The first electron miniband of a CdZnSe/ZnSe superlattice with eight layers in 17.9 nm

At zero in-plane momentum, an electron's envelope u(z) has H = −(d/dz) p (d/dz) + V, with p = (38.1/m) meV nm² for a relative mass m. These model layers repeat without end:

layer | material | d (nm) | V (meV) | m
1 | ZnSe | 1.2 | 250 | 0.16
2 | Cd0.3Zn0.7Se | 2.5 | 0 | 0.14
3 | ZnSe | 1.2 | 250 | 0.16
4 | Cd0.3Zn0.7Se | 3 | 0 | 0.14
5 | ZnSe | 2 | 250 | 0.16
6 | Cd0.3Zn0.7Se | 3.5 | 0 | 0.14
7 | ZnSe | 1.5 | 250 | 0.16
8 | Cd0.3Zn0.7Se | 3 | 0 | 0.14

Enclose miniband 1 for all Bloch vectors, in meV.

All bounds are rounded outwards (lower ones down, upper ones up). Widths, gaps and percentages come from the printed bounds.

A free (Neumann) cut lets u jump, so it can only lower the levels. A hard (Dirichlet) one forces u = 0, and can only raise them. Neither leaves any dependence on the Bloch vector. Cutting all eight interfaces leaves boxes with levels V + p(jπ/d)², from j = 0 if free and j = 1 if hard. Here p ≈ 238.125, 272.143, 238.125, 272.143, 238.125, 272.143, 238.125, 272.143 and pπ²/d² ≈ 1632, 429.8, 1632, 298.4, 587.5, 219.3, 1045, 298.4. Rounded outwards, the free levels start 0, 0 and the hard ones 220, 299.

Cutting through the middles of layers 1, 3, 5 and 7 leaves four wells.

between layers | lowest free levels ≥ | lowest hard levels ≤
1 and 3 | 68.9 | 194.7
3 and 5 | 66.1 | 134.4
5 and 7 | 59.9, 234.3 | 104.1, 414.8
7 and 1 | 61.9 | 143.5

Sorted, these put miniband 1 in [59.9, 104.1] and miniband 2 above 61.9, which doesn't separate them.

Each level is certified by a count. A layer's solution with end values u and w gives ⟨H − E⟩ = a(u² + w²) − 2buw, where q = √(|E − V|/p), a = pq cot qd and b = pq/sin qd (hyperbolic if E < V). Adding these forms gives an exact Schur complement, a cyclic matrix in which neighbouring interfaces couple by −b (the last by +b if u is antiperiodic). So the levels below E number Σ ⌊qd/π⌋, over layers with E > V, plus that matrix's negative pivots (Wittrick–Williams).

By Floquet theory the bottom of miniband 1 is the first periodic level. At E = 63.4, with p and q unrounded in the later columns:

layer | E − V | q | qd | a | b
1 | −186.6 | 0.8852 | 1.062 | 268.005 | 165.507
2 | 63.4 | 0.4827 | 1.207 | 50.063 | 140.571
3 | −186.6 | 0.8852 | 1.062 | 268.005 | 165.507
4 | 63.4 | 0.4827 | 1.448 | 16.212 | 132.351
5 | −186.6 | 0.8852 | 1.770 | 223.380 | 73.921
6 | 63.4 | 0.4827 | 1.689 | −15.643 | 132.282
7 | −186.6 | 0.8852 | 1.328 | 242.649 | 120.185
8 | 63.4 | 0.4827 | 1.448 | 16.212 | 132.351

From the interface before layer 1, the diagonal is 284.217, 318.068, 318.068, 284.217, 239.592, 207.737, 227.006, 258.861 and the corner entry −132.351. These rounded entries have pivots 284, 222, 229, 165, 133, 167, 122, 0.56, of the same signs as the exact ones, so the count is 0 + 0 = 0 and the bottom is above 63.4.

The top of miniband 1 is the first antiperiodic level. At E = 67.9:

layer | E − V | q | qd | a | b
1 | −182.1 | 0.8745 | 1.049 | 266.44 | 166.21
2 | 67.9 | 0.4995 | 1.249 | 45.36 | 143.30
3 | −182.1 | 0.8745 | 1.049 | 266.44 | 166.21
4 | 67.9 | 0.4995 | 1.499 | 9.84 | 136.29
5 | −182.1 | 0.8745 | 1.749 | 221.23 | 74.71
6 | 67.9 | 0.4995 | 1.748 | −24.38 | 138.10
7 | −182.1 | 0.8745 | 1.312 | 240.82 | 120.95
8 | 67.9 | 0.4995 | 1.499 | 9.84 | 136.29

From the interface before layer 1, the diagonal is 276.28, 311.80, 311.80, 276.28, 231.07, 196.85, 216.44, 250.66 and the corner entry 136.29. These rounded entries have pivots 276, 212, 215, 148, 105, 144, 83.9, −0.80, of the same signs as the exact ones, so the count is 0 + 1 = 1 and the top is below 67.9.

Bisecting on the same count gives the levels for each choice of cut:

cut at | bottom ≥ | top ≤ | excess over the last row's width | time
every interface | 0 | 220 | 4877% | –
every barrier | 59.9 | 104.1 | 900% | 0.1 s
middle of layer 1 only | 62.58 | 69.91 | 66% | 0.1 s on average
middle of layer 2 only | 63.27 | 68.61 | 21% | –
middle of layer 3 only | 63.41 | 67.96 | 2.9% | –
middle of layer 4 only | 63.21 | 67.88 | 5.7% | –
middle of layer 5 only | 62.82 | 69.19 | 44% | –
middle of layer 6 only | 62.48 | 71.79 | 111% | –
middle of layer 7 only | 62.95 | 72.81 | 123% | –
middle of layer 8 only | 63.35 | 71.64 | 88% | –
no cut | 63.42 | 67.84 | – | 73 ms

The free cut in layer 1 loses about 0.84 at the bottom. Adding γu² just after it and subtracting γu² just before it changes nothing in the uncut crystal, but makes the bound 63.20 at γ = −13, 63.42 at γ = −26 and 61.98 at γ = −51 meV nm. These γ are chosen from the uncut crystal's edge state, as about half, once and twice its p(du/dz)/u ≈ −25.5 there.

With no cut, the bottom is also at most 63.43 and the top at least 67.83, so the width lies in [4.40, 4.42]. Miniband 2 starts in [72.81, 72.82], so the gap above lies in [4.97, 4.99].